Free energy of the three-state Potts antiferromagnet in a field on the stacked Shastry–Sutherland lattice

The infinite stacked Shastry–Sutherland lattice has sites A, B, C and D in each cell (x,y,z). The bonds are A–A(0,0,1), A–B, A–B(1,0,0), A–C, A–C(0,−1,0), A–D(1,−1,0), B–B(0,0,1), B–C, B–D, B–D(0,−1,0), C–C(0,0,1), C–D, C–D(1,0,0), D–D(0,0,1) and their translates, where a bare letter means cell 0. Each site has a colour a, b or c. δᵢⱼ is 1 for equal colours, uᵢ is 1 for colour a, and both are otherwise 0. The Boltzmann weight has a factor (3/4)^δᵢⱼ for each bond and (4/3)^uᵢ for each site. Z sums these weights on a box of N sites with free boundaries. Bound p = lim (ln Z)/N, which is −βf per site.

Bounds are rounded outwards (lower ones down, upper ones up), and the gaps between them come from the printed numbers.

Give the states a, b, c independent probabilities (3/8, 5/16, 5/16) on every site. By Gibbs–Bogoliubov, p is at least any state's entropy plus its mean log weight, here 1.0948 + 1.1758 ln(3/4) + (3/8) ln(4/3), so p ≥ 0.8644.

Order the sites by z, then y, then x, then letter, and write the weight as a product of one factor W per site, which depends on that site and on a few earlier ones, its shield. Summing over the last site turns its W into a number R(shield), and so on backwards, so each site multiplies Z by between min R and max R. Moving a positive factor from some sites in one W to their translates in another leaves p unchanged, and can make R more even. Each site is numbered 0, and its shield 1, 2, … is the first k of its list, but always includes those before the semicolon, with which it interacts.
A: D(1,−1,0), C(0,−1,0), A(0,0,−1); D(0,−1,0), C(0,0,−1), A(−1,0,0), B(0,0,−1), B(1,0,−1)
B: A, A(−1,0,0), D(0,−1,0), B(0,0,−1); C(−1,0,0), C(0,0,−1), D(0,0,−1), A(0,1,−1)
C: B, A, C(0,0,−1); C(−1,0,0), A(0,1,−1), D(1,0,−1), D(0,0,−1), B(0,1,−1)
D: C, B, C(−1,0,0), D(0,0,−1); B(0,1,−1), A(−1,1,−1), D(−1,0,0), D(0,1,−1)
Shield states are listed up to exchanging b and c.

With nothing moved, only the sites that interact with site 0 matter.
A: W = (3/4)^(−u₀ + δ₀₁ + δ₀₂ + δ₀₃), so R(aaa) = R(abb) = R(bab) = R(bba) = 9/16 + 2 = 41/16, R(bbb) = 4/3 + 27/64 + 1 = 529/192, R(bbc) = R(bcb) = R(bcc) = 4/3 + 9/16 + 3/4 = 127/48, and otherwise R = 5/2.
B: W = (3/4)^(−u₀ + δ₀₁ + δ₀₂ + δ₀₃ + δ₀₄). The 41 sums run from R(aabc) = 3×3/4 = 9/4 to R(bbbb) = 4/3 + 81/256 + 1 = 2035/768.
C: W = (3/4)^(−u₀ + δ₀₁ + δ₀₂ + δ₀₃), so R(aaa) = R(abb) = R(bab) = R(bba) = 9/16 + 2 = 41/16, R(bbb) = 4/3 + 27/64 + 1 = 529/192, R(bbc) = R(bcb) = R(bcc) = 4/3 + 9/16 + 3/4 = 127/48, and otherwise R = 5/2.
D: W = (3/4)^(−u₀ + δ₀₁ + δ₀₂ + δ₀₃ + δ₀₄). The 41 sums run from R(aabc) = 3×3/4 = 9/4 to R(bbbb) = 4/3 + 81/256 + 1 = 2035/768.
Hence 5/2 × 9/4 × 5/2 × 9/4 ≤ e^(4p) ≤ 529/192 × 2035/768 × 529/192 × 2035/768, and 0.863 ≤ p ≤ 0.994.

At k = 3, move factors from 2,3 of B to 0,1 of A; 1,2 of C to 0,1 of B; 1,2 of D to 0,1 of C; 2 of B to 0 of A; 2 of C to 0 of A and 1 of D to 0 of C.
A: W = (3/4)^(−u₀ + δ₀₁ + δ₀₂ + δ₀₃) · (17/16)^δ₀₁ · (25/26)^u₀ · (31/32)^u₀, so R(aaa) = 2.557, R(aab) = R(aba) = 2.492, R(abb) = 2.552, R(abc) = 2.490, R(baa) = 2.495, R(bab) = R(bba) = 2.529, R(bac) = R(bca) = 0.931 + 0.797 + 0.750 = 2.478, R(bbb) = 1.242 + 0.448 + 1 = 2.690, R(bbc) = R(bcb) = 2.590, R(bcc) = 2.601.
B: W = (3/4)^(−u₀ + δ₀₁ + δ₀₂ + δ₀₃ + δ₀₄) · (16/17)^δ₂₃ · (24/23)^δ₀₁ · (26/25)^u₂. The 41 sums run from R(abba) = 0.737 + 0.529 + 0.941 = 2.207 to R(babb) = 2×1.040 + 0.458 = 2.538.
C: W = (3/4)^(−u₀ + δ₀₁ + δ₀₂ + δ₀₃) · (23/24)^δ₁₂ · (32/31)^(u₂ + δ₀₁) · (14/15)^u₀, so R(aaa) = 2.515, R(aab) = 2.446, R(aba) = 2.473, R(abb) = 2.526, R(abc) = 2.463, R(baa) = 2.554, R(bab) = 0.9634 + 0.5994 + 1.0323 ≈ 2.595, R(bac) = 2.537, R(bba) = 0.8944 + 0.5565 + 0.9583 ≈ 2.409, R(bbb) = 2.568, R(bbc) = 2.468, R(bca) = 2.458, R(bcb) = 2.575, R(bcc) = 2.581.
D: W = (3/4)^(−u₀ + δ₀₁ + δ₀₂ + δ₀₃ + δ₀₄) · (31/32)^δ₁₂ · (15/14)^u₁. The 41 sums run from R(bbaa) = 0.7266 + 0.5449 + 0.9688 ≈ 2.240 to R(abbb) = 2×1.0714 + 0.4520 ≈ 2.595.
Hence, rounding outwards, 2.478 × 2.207 × 2.409 × 2.240 ≤ e^(4p) ≤ 2.691 × 2.538 × 2.596 × 2.595, and 0.846 ≤ p ≤ 0.958.

Next, arbitrary moved factors are optimized for each side separately, the lower one by a local search. The upper bound is then the Markov entropy decomposition, which replaces the entropy per site by that of a site given its shield. Gaps are relative to Δ = p − 0.8589, the gain over uniformly random states, which is 0.0352 at the midpoint of the best bounds.
k | shield states | p ≥ | p ≤ | gap/Δ | time
3 | 110 | 0.872 | 0.923 | 145% | 0.1 s
4 | 164 | 0.872 | 0.923 | 145% | 0.2 s
5 | 488 | 0.877 | 0.917 | 114% | 0.3 s
6 | 1,460 | 0.882 | 0.905 | 65% | 0.8 s
7 | 4,376 | 0.888 | 0.901 | 37% | 3 s
8 | 13,124 | 0.8905 | 0.8977 | 20% | 18 s

The Bethe approximation, 0.8954, is not excluded by the bounds. At k = 5, the upper bound is 0.994 with nothing moved, 0.964 with one-site factors, 0.918 with pairs and 0.917 with triples, as with all factors.

The local distribution that attains the k = 8 upper bound has, uncertified, ⟨δᵢⱼ⟩ = 0.269 and ⟨uᵢ⟩ = 0.371, against 0.336 and 0.375 in the product state. With the weight (4/3)^(uᵢ) changed to w^(uᵢ), w = 16/15 gives p ≤ 0.8181 and w = 5/3 gives p ≤ 0.9840. As p is convex in ln w, with slope ⟨uᵢ⟩, chords to p ≥ 0.8905 prove 0.324 ≤ ⟨uᵢ⟩ ≤ 0.420, averaged over sites.